A moment hierarchy for spins 1 on a polyhedron of 3 triangles, 3 quadrilaterals, 9 pentagons and 1 hexagon

All 22 sites have spin s = 1. H = Σ J Sᵢ·Sⱼ over 36 bonds:
J = 1 on the path 1–2–…–22, 1–8, 1–12, 2–14, 3–7, 4–16, 5–18, 6–9, 6–18, 8–12, 10–19, 11–22, 13–22, 15–21, 17–20, 20–22
It has 3.1×10¹⁰ states and 6 site symmetries. Enclose its ground-state energy E₀.

Bounds are rounded outwards (lower ones down, upper ones up). Gaps and percentages come from the printed bounds.

Luttinger–Tisza. As a matrix, J + diag(μ) ⪰ 0 for μ = 1.99 on {1,5,21}, 2.73 on {2,4,6,8,12,15,18,20,22}, 2.25 on {3,14,16}, 2.22 on {7,13,17}, 2.6 on {9,11,19} and 2.23 on {10}. Then H + ½Σ μSᵢ² is a sum of squares, and E₀ ≥ −½Σ μ s(s+1) = −½(3×1.99×2 + 9×2.73×2 + 3×2.25×2 + 3×2.22×2 + 3×2.6×2 + 2.23×2) ≥ −53.980. With s² instead, unentangled states have ⟨H⟩ ≥ −26.990.

Or split H into solvable pieces and their symmetry images, and add up the minima. S(A) sums the spins on the sites A:
  S₂·S(1,3,14) ≥ −1×(3 + 1) = −4; likewise S₄·S(3,5,16) and S₁₅·S(14,16,21)
  S₇·S(3,6,8) ≥ −1×(3 + 1) = −4; likewise S₁₃·S(12,14,22) and S₁₇·S(16,18,20)
  S₉·S(6,8,10) ≥ −1×(3 + 1) = −4; likewise S₁₁·S(10,12,22) and S₁₉·S(10,18,20)
  0.5 S(1,8,12)² ≥ 0; likewise S(5,6,18)² and S(20,21,22)²
Subtract the squares' s(s+1) terms, 4.5×2 = 9. So E₀ ≥ −3×4 − 3×4 − 3×4 − 9 = −45. Luttinger–Tisza's optimum would make S₂·S(1,3,14) ≈ −5.5, below its minimum.

Singlets on 1–8, 2–14, 3–7, 4–16, 5–18, 6–9, 10–19, 11–22, 12–13, 15–21, 17–20 give E₀ ≤ −11×2 = −22.

Matrix-product states of spin 0 keeping 10, 30, 100 and 300 multiplets (40 s) certify E₀ ≤ −33.790, −35.029, −35.455 and −35.522. From below, minimize ⟨H⟩ over moments that obey ⟨O†O⟩ ≥ 0 for O in a growing span of operators, and two commutator conditions that any ground state meets. Quadratics are Sᵢ·Sⱼ, Sᵢ×Sⱼ and the symmetric traceless tensors SᵢᵃSⱼᵇ (also with i = j). Gaps are relative to the best trial energy, −35.522:
  the identity and the 22 spins, which is Luttinger–Tisza with the best μ (50 moments, <0.1 s): E₀ ≥ −53.967, gap 52%
  + quadratics on the 36 bonds (537 moments, 0.2 s): E₀ ≥ −38.506, gap 8.4%
  + ⟨[H, Sᵢ·Sⱼ×Sₖ]⟩ = 0 on connected sites, where it needs no new moments (537 moments, 0.2 s): no gain at this precision
  + ⟨[O†, [H, O]]⟩ ≥ 0 on bonds (552 moments, 0.4 s): no gain at this precision
So −1.7503 ≤ E₀/22 ≤ −1.6146. Entanglement gains at least −26.99 + 35.522 = 8.532, and the enclosure's width, 2.984, is 35% of that.

The quadratics gain 15.461 in reaching −38.506. That bound falls to −41.673 (20% of the gain lost) without Sᵢ·Sⱼ, falls to −52.675 (92% of the gain lost) without Sᵢ×Sⱼ and barely changes without the tensors.

Uncertified mean ⟨Sᵢ·Sⱼ⟩ in the last relaxation (trial state in brackets), for 48 of the 231 pairs:
  distance 1: −1.253 (−1.037) on 3 pairs like 1–2, −0.834 (−0.923) on 6 pairs like 1–8, −1.191 (−1.110) on 6 pairs like 2–3, −1.000 (−0.929) on 3 pairs like 3–7, −1.237 (−1.160) on 6 pairs like 6–7, −1.259 (−1.289) on 6 pairs like 6–9, −0.412 (0.123) on 3 pairs like 6–18
  distance 2: 0.611 (0.342) on 6 pairs like 1–3
  distance 3: −0.703 (−0.576) on 6 pairs like 1–4
  distance 4: 0.843 (0.641) on 3 pairs like 1–5
The pieces' gap of 27% arises as the trial state's unrounded correlations give S₂·S(1,3,14) ≈ −3.26 against −4, S₇·S(3,6,8) ≈ −3.25 against −4, S₉·S(6,8,10) ≈ −3.61 against −4 and 0.5 S(1,8,12)² ≈ 1.3 against 0.

With ⟨H⟩ at most the trial energy, quadratics and commutators certify that in any ground state ⟨Sᵢ·Sⱼ⟩, averaged over the 3 pairs like 6–18, is in [−1.622, 1], which leaves its sign open. Likewise S(S+1) ≤ 63.9, so the total spin is at most 7.